Combining N-representability conditions on a budget: the π and unpaired electrons of triplet acrolein with its H5–C1–C2–C3 dihedral at 100°

Triplet acrolein (C₃H₄O, SMILES C=CC=O, with its heavy atoms numbered from the left), turned about its C1–C2 bond so that the dihedral H5–C1–C2–C3 is 100° (from 171°). Bond lengths in Å: C2–C3 1.40. We keep 6 electrons in 5 localized ROHF/6-31G orbitals of the triplet, and freeze the other 24. Filled in the mean field: 1 = p(O), 2 = π(C2–C3). Half filled: 3 = p′(O), 4 = p(C1). Empty: 5 = π*(C2–C3).

H = Σ h_pq E_pq + ½ Σ (pq|rs)(E_pq E_rs − δ_qr E_ps), where E_pq = a_p†a_q + b_p†b_q, and a and b annihilate up and down electrons. Our bounds are for this finite model, defined by these rounded integrals, with h_pq = h_qp, (pq|rs) = (qp|rs) = (rs|pq) and all others zero. Repulsion integrals under 2 were replaced by their mean field. All energies are in millihartree.
h11 = −2672, h22 = −1913, h33 = −2637, h44 = −1366, h55 = −1732, h12 = −123, h14 = −20, h15 = −143, h23 = 14, h24 = 21, h25 = 136, h34 = −21, h35 = 7, h45 = −40
(11|11) = 742, (11|22) = 275, (11|33) = 673, (11|44) = 154, (11|55) = 342, (22|22) = 448, (22|33) = 271, (22|44) = 267, (22|55) = 450, (33|33) = 750, (33|44) = 156, (33|55) = 332, (44|44) = 531, (44|55) = 260, (55|55) = 485
(12|12) = 10, (13|13) = 36, (15|15) = 49, (23|23) = 2, (24|24) = 3, (25|25) = 133, (35|35) = 4, (45|45) = 3
(11|12) = 14, (11|14) = 15, (11|15) = 122, (11|23) = −6, (11|24) = −10, (11|25) = −68, (11|34) = 3, (11|35) = −3, (11|45) = 14, (22|14) = −2, (22|15) = −44, (22|23) = 3, (22|24) = −9, (22|25) = 14, (22|45) = 5, (33|12) = 13, (33|14) = 14, (33|15) = 107, (33|23) = −7, (33|24) = −9, (33|25) = −62, (33|34) = 3, (33|35) = −3, (33|45) = 13, (44|12) = −12, (44|14) = −8, (44|15) = −25, (44|23) = 2, (44|24) = 18, (44|25) = 45, (44|34) = 3, (44|45) = −16, (55|12) = 9, (55|15) = −34, (55|23) = 2, (55|24) = −11, (55|25) = −17, (55|45) = 9
(12|15) = −2, (12|24) = −2, (12|25) = −33, (12|45) = 3, (13|35) = 10, (14|15) = 5, (15|23) = −2, (15|25) = −8, (23|25) = 2, (24|25) = 7, (24|45) = −2, (25|35) = 2, (25|45) = −10

What is the best lower bound on the energy E of the lowest triplet that we can find, if the conditions that we add to P, Q and G may cost 400 in all? The variational 2-RDM (two-electron reduced density matrix) lower bound, or bootstrap, is a semidefinite program. Its unknowns are the one- and two-body moments (expectation values), and it minimizes ⟨H⟩ under conditions that the true state meets. The moments that it finds, the minimizer, need not be those of any state. They can be taken real, and averaged over spin rotations. For an open shell, averaging over rotations makes the program smaller but the bound weaker. We start with the sum rules ⟨N⟩ = 6, ⟨E_pq N⟩ = 6⟨E_pq⟩ and ⟨S²⟩ = 2, and with ⟨O†O⟩ ≥ 0 for every O that removes two electrons (the P condition), adds two (Q) or moves one (G).

For orbital 1, say, α1 = a1†a1, β1 = b1†b1, α1′ = 1 − α1, n1 = E11, m1 = 2 − n1, S1 is its spin, and z1, s1 and d1 project on zero, single and double occupation. A configuration lists the number of electrons in each orbital. The upper bound comes from a truncated configuration-interaction (CI) trial state, here CI in the configurations 12210, 21210, 11211, 20211, 10212, 22110, 21201, 11220, 21120, 12120, 01212 and 02211, at −8103.975. Its main configurations, with their weights rounded down, are 12210 61.4%, 21210 24.8%, 11211 8.5%, 20211 2.5%, 10212 2.1%, 11220 0.07%. We build several such states with the help of full CI, which is affordable here, and pick one with a small error. Full CI also guides the search, by showing how much is left to gain. Numbers are computed in floating point unless they are called proved. Proved bounds are rounded outwards. Unproved energies and gains can be off by 1 in their last digit, as we round them so that they add up. Working uses the printed numbers, an expectation value given without working uses the unrounded moments, and a 0 may be a small number rounded.

P, Q and G give −8109.353, which leaves a gap of 5.378. We show a few of the moments, rounded, in units of 10⁻⁴. We mostly pick ones that differ a lot from the trial state's, or that a test below depends on.
moment | meaning | trial state | minimizer
d5 | π*(C2–C3) doubly occupied | 217 | 454
m3 | holes in p′(O) | 14 | 953
m2n5 | holes in π(C2–C3) times electrons in π*(C2–C3) | 2239 | 2515
S1·S2 | spin correlation of p(O) and π(C2–C3) | −343 | −456
S2·S4 | spin correlation of π(C2–C3) and p(C1) | 802 | 921
S3·S4 | spin correlation of p′(O) and p(C1) | 1 | 228
E52² | a pair from π(C2–C3) to π*(C2–C3) | −2293 | −2938
Against the trial state, the minimizer changes the terms of H that move no electrons by −1.36. Among the others, it saves most on moving a pair from π(C2–C3) to π*(C2–C3) (−8.59).

Erdahl's T1 condition is ⟨O†O + OO†⟩ ≥ 0 for any sum O of products of three annihilators. The three-body terms cancel. T2 is like T1, but for products of a creator followed by two annihilators. The negative eigenvalues of the whole T1 matrix, over spin orbitals, add up to −1882 in those units, with most weight on products of the orbitals 125 (39%), 245 (23%), 145 (15%) and 225 (7%). Those of T2 add up to −7297, led by 5†15 (14%), 5†25 (14%), 5†45 (8%) and 4†25 (6%).

To find the numbered tests, we scan thousands of simple inequalities at the minimizer, and pick a few that it breaks, favouring short ones with a large estimated gain.

(1) An odd number of electrons in p(O), π(C2–C3) and π*(C2–C3) leaves a net spin. With Y = m1 + m2 − n5 − 1 and T = S1 + S2 + S5, Y + 2Tz is odd, so its square is at least 1, and averaging over rotations gives 3Y² + 4T² ≥ 3.
⟨Y²⟩ = ⟨1 − m1 − m2 + 3 n5 + 2 z1 + 2 z2 + 2 d5 + 2 m1m2 − 2 m1n5 − 2 m2n5⟩ = 10000 − 6448 − 4178 + 3(1559) + 2(11) + 2(517) + 2(454) + 2(1318) − 2(1345) − 2(2515) = 931
⟨T²⟩ = ⟨¾ s1 + ¾ s2 + ¾ s5 + 2 S1·S2 + 2 S1·S5 + 2 S2·S5⟩ = ¾(6426) + ¾(3144) + ¾(651) + 2(−456) + 2(−603) + 2(140) ≈ 5828
⟨3Y² + 4T² − 3⟩ = 3(931) + 4(5828) − 30000 = −3895, which is impossible. The trial state gives 113.

(2) While p(C1) holds one electron, the other orbitals have spin ½ or 3/2, to make 1 in all. Then S4·S = ½(S² + S4² − (S − S4)²) is 1 or −½. So S4·S ≤ s4.
⟨S4·S⟩ = ⟨¾ s4 + S1·S4 + S2·S4 + S3·S4 + S4·S5⟩ = ¾(9967) + 1503 + 921 + 228 + 260 ≈ 10387
⟨s4 − S4·S⟩ = 9967 − 10387 = −420, which is impossible. The trial state gives 1.5.

(3) Let T = S3 + S4, the spin of p′(O) and p(C1), and R = S − T. They must couple to spin 1, so T·S = ½(S² + T² − R²) is 0 if T² = 0, and otherwise has these ranges: T² = ¾, −½ to 1; T² = 2, −1 to 2. So 2 + 4 T² − 5 T·S ≥ 0.
⟨T²⟩ = ⟨¾ s3 + ¾ s4 + 2 S3·S4⟩ = ¾(937) + ¾(9967) + 2(228) = 8634
⟨T·R⟩ = ⟨S1·S3 + S2·S3 + S3·S5 + S1·S4 + S2·S4 + S4·S5⟩ = 0 + 47 + 38 + 1503 + 921 + 260 = 2769
With T·S = T² + T·R, ⟨2 + 4 T² − 5 T·S⟩ = ⟨2 − T² − 5 T·R⟩ = 20000 − 8634 − 5(2769) = −2479, which is impossible. The trial state gives 33.

(4) This tests the amplitude for moving an electron from π(C2–C3) to π*(C2–C3) with the T2 operators u = b5†a1a5, v = b2†a1a5 and w = b5†a1a2, writing (u,v) for ⟨u†v + vu†⟩.
(u,u) = ⟨α1α5β5′ + α1′α5′β5⟩ = ⟨½ n5 − d5 + ⅔ S1·S5⟩ = −76, which is already impossible
(v,v) = ⟨α1β2′α5 + α1′β2α5′⟩ = ⟨½ m1 − ¼ m1m2 − ¼ m1n5 + ¼ m2n5 + ⅓ S1·S2 + ⅓ S1·S5 + ⅓ S2·S5⟩ = 2881
(w,w) = ⟨α1α2β5′ + α1′α2′β5⟩ = ⟨1 − ½ m1 − ½ m2 − ½ n5 + ¼ m1m2 + ¼ m1n5 + ¼ m2n5 + ⅓ S1·S2 + ⅓ S1·S5 + ⅓ S2·S5⟩ = 4896
(u,v) = ⟨b5†b2α1′ − b5†b2α5⟩ = ⟨−½ E52n5 + ⅓ E52m1 − ⅙ E51E12⟩ = 461
(u,w) = ⟨a5†a2 − a5†a2α1′ − a5†a2β5⟩ = ⟨½ E52 − ½ E52n5 − ⅙ E52m1 − ⅙ E51E12⟩ = 785
(v,w) = ⟨−a5†b5†b2a2⟩ = ⟨−½ E52²⟩ = 1469
For O = 7u − v − w, (O,O) = 49(−76) + 2881 + 4896 − 14(461) − 14(785) + 2(1469) = −10453, which is impossible. The trial state gives 2959.

Braces limit O to some orbitals. Three sets in braces give the orbitals for each of O's three factors. Doublet or quartet limits O to that spin. We can ask that a few orbitals have a positive reduced density matrix, with only the electron numbers and spins that the other orbitals can complete. Its higher moments are new unknowns, shared with any other condition on those orbitals.
A condition's cost is its number of Lagrange multipliers: one for an equation or inequality, and r(r + 1)/2 for each spin block with r rows, which makes 1000 for P, Q and G. Its least eigenvalue is that of its matrix at the current minimizer, in the moments' units, with a row for each distinct product of operators. Its gain is the rise in the bound when we add it and solve again. A density matrix has a row for each allowed state. Higher moments are chosen to make the least eigenvalue as large as possible, even where kept conditions share them.
These are the candidates, each tried on its own. Some come from the tests. The others are of types drawn at random, with any orbitals picked from many choices for a large estimated gain, at this minimizer or at the one with another candidate added.
condition | cost | least eigenvalue | gain
(a) (3) alone | 1 | – | 2.428
(b) T1 on {1,5}{2,5}{2,5} | 22 | −162 | 2.217
(c) quartet T2 on {1,2,3} | 45 | 75 | 0.000
(d) quartet T1 | 55 | −168 | 2.251
(e) density matrix of {1,2,5} | 76 | −27 | 3.315
(f) T1 on {1,2}{1,4}{1,4,5} | 101 | −196 | 2.531
(g) T2 on {1,2}†{1,2}{1,5} | 126 | −109 | 0.810
(h) doublet T2 on {1,2,3,4,5}†{2,5}{2,5} | 210 | −190 | 1.129

Do the gains add? We try some pairs.
conditions | cost | sum of their gains | gain together
(a) and (c) | 46 | 2.428 | 2.428
(a) and (d) | 56 | 4.679 | 2.437
(a) and (e) | 77 | 5.743 | 3.497
(b) and (f) | 123 | 4.748 | 2.794
(c) and (f) | 146 | 2.531 | 2.531
(c) and (g) | 171 | 0.810 | 0.810
(c) and (h) | 255 | 1.129 | 1.129
(d) and (e) | 131 | 5.566 | 3.432
(d) and (g) | 181 | 3.061 | 2.368
(e) and (h) | 286 | 4.444 | 3.317
(f) and (g) | 227 | 3.341 | 2.578
(f) and (h) | 311 | 3.660 | 2.613
Of these pairs, (a) and (e) overlap most, by 2.246. No pair gains much more than its parts.

These are all the combinations that fit the budget and leave no room for another candidate.
conditions | cost | sum of their gains | gain together
(a), (b), (c), (d), (e) and (f) | 300 | 12.742 | 3.672
(a), (b), (c), (d), (e) and (g) | 325 | 11.021 | 3.538
(a), (b), (c), (d), (f) and (g) | 350 | 10.237 | 3.203
(a), (b), (c), (d) and (h) | 333 | 8.025 | 3.079
(a), (b), (c), (e), (f) and (g) | 371 | 11.301 | 3.662
(a), (b), (c), (e) and (h) | 354 | 9.089 | 3.497
(a), (b), (c), (f) and (h) | 379 | 8.305 | 3.198
(a), (b), (d), (e), (f) and (g) | 381 | 13.552 | 3.672
(a), (b), (d), (e) and (h) | 364 | 11.340 | 3.538
(a), (b), (d), (f) and (h) | 389 | 10.556 | 3.200
(a), (b), (g) and (h) | 359 | 6.584 | 3.080
(a), (c), (d), (e) and (h) | 387 | 9.123 | 3.538
(a), (c), (g) and (h) | 382 | 4.367 | 2.586
(a), (d), (g) and (h) | 392 | 6.618 | 2.621
(a), (e), (f) and (h) | 388 | 9.403 | 3.662
We keep (a), (b), (c), (d), (e) and (f). Adding up the separate gains would have chosen (a), (b), (d), (e), (f) and (g), and lost 0.000.

The gap is now 1.706. What is still wrong with the minimizer?
moment | meaning | trial state | minimizer
m3 | holes in p′(O) | 14 | 111
S1·S4 | spin correlation of p(O) and p(C1) | 1494 | 1414
S4·S5 | spin correlation of p(C1) and π*(C2–C3) | 196 | 243
E43 | an electron from p′(O) to p(C1) | 252 | 487
E52² | a pair from π(C2–C3) to π*(C2–C3) | −2293 | −2433
Against the trial state, the minimizer changes the terms of H that move no electrons by +0.15. Among the others, it saves most on moving a pair from π(C2–C3) to π*(C2–C3) (−1.87).

The negative eigenvalues of T1 add up to −226, led by 145 (15%), 144 (14%), 124 (11%) and 244 (11%). Those of T2 add up to −990, led by 1†14 (9%), 4†15 (6%), 5†45 (5%) and 1†25 (5%).

T2′ extends T2 by letting each of its two squares add its own single annihilators, on any of the same orbitals, to O.
Leaving out each addition in turn would lose 0.095, 0.000, 0.000, 0.010, 0.472 and 0.134. So quartet T2 on {1,2,3}, for one, could now be dropped. For comparison, P, Q and G would leave 2.027 with all of T1 at a cost of 875, or 0.723 with all of T2′ at a cost of 10455.

For the member of the multiplet with Sz = S, which S₊ annihilates, instead of the average over rotations, P, Q and G alone would cost 2795 and leave an energy gap of 0.698.

For the conditions that we kept, the Lagrange multipliers write H as a constant plus terms with nonnegative expectation values (a sum-of-squares certificate, too long to print). Rounding them and the trial state, checking in exact arithmetic and rounding the result outwards proves −8105.682 ≤ E ≤ −8103.975.
Evaluating the certificate in the trial state shows where the remaining gap is, rounded so as to add up: 0.179 in P, 0.499 in Q, 0.743 in G, 0.052 in (3), 0.029 in quartet T1, 0.150 in the density matrix of {1,2,5} and 0.054 in T1 on {1,2}{1,4}{1,4,5}. The other conditions have under 0.001 each. Full CI gives −8104.669, so 0.694 of the gap is the trial state's own error.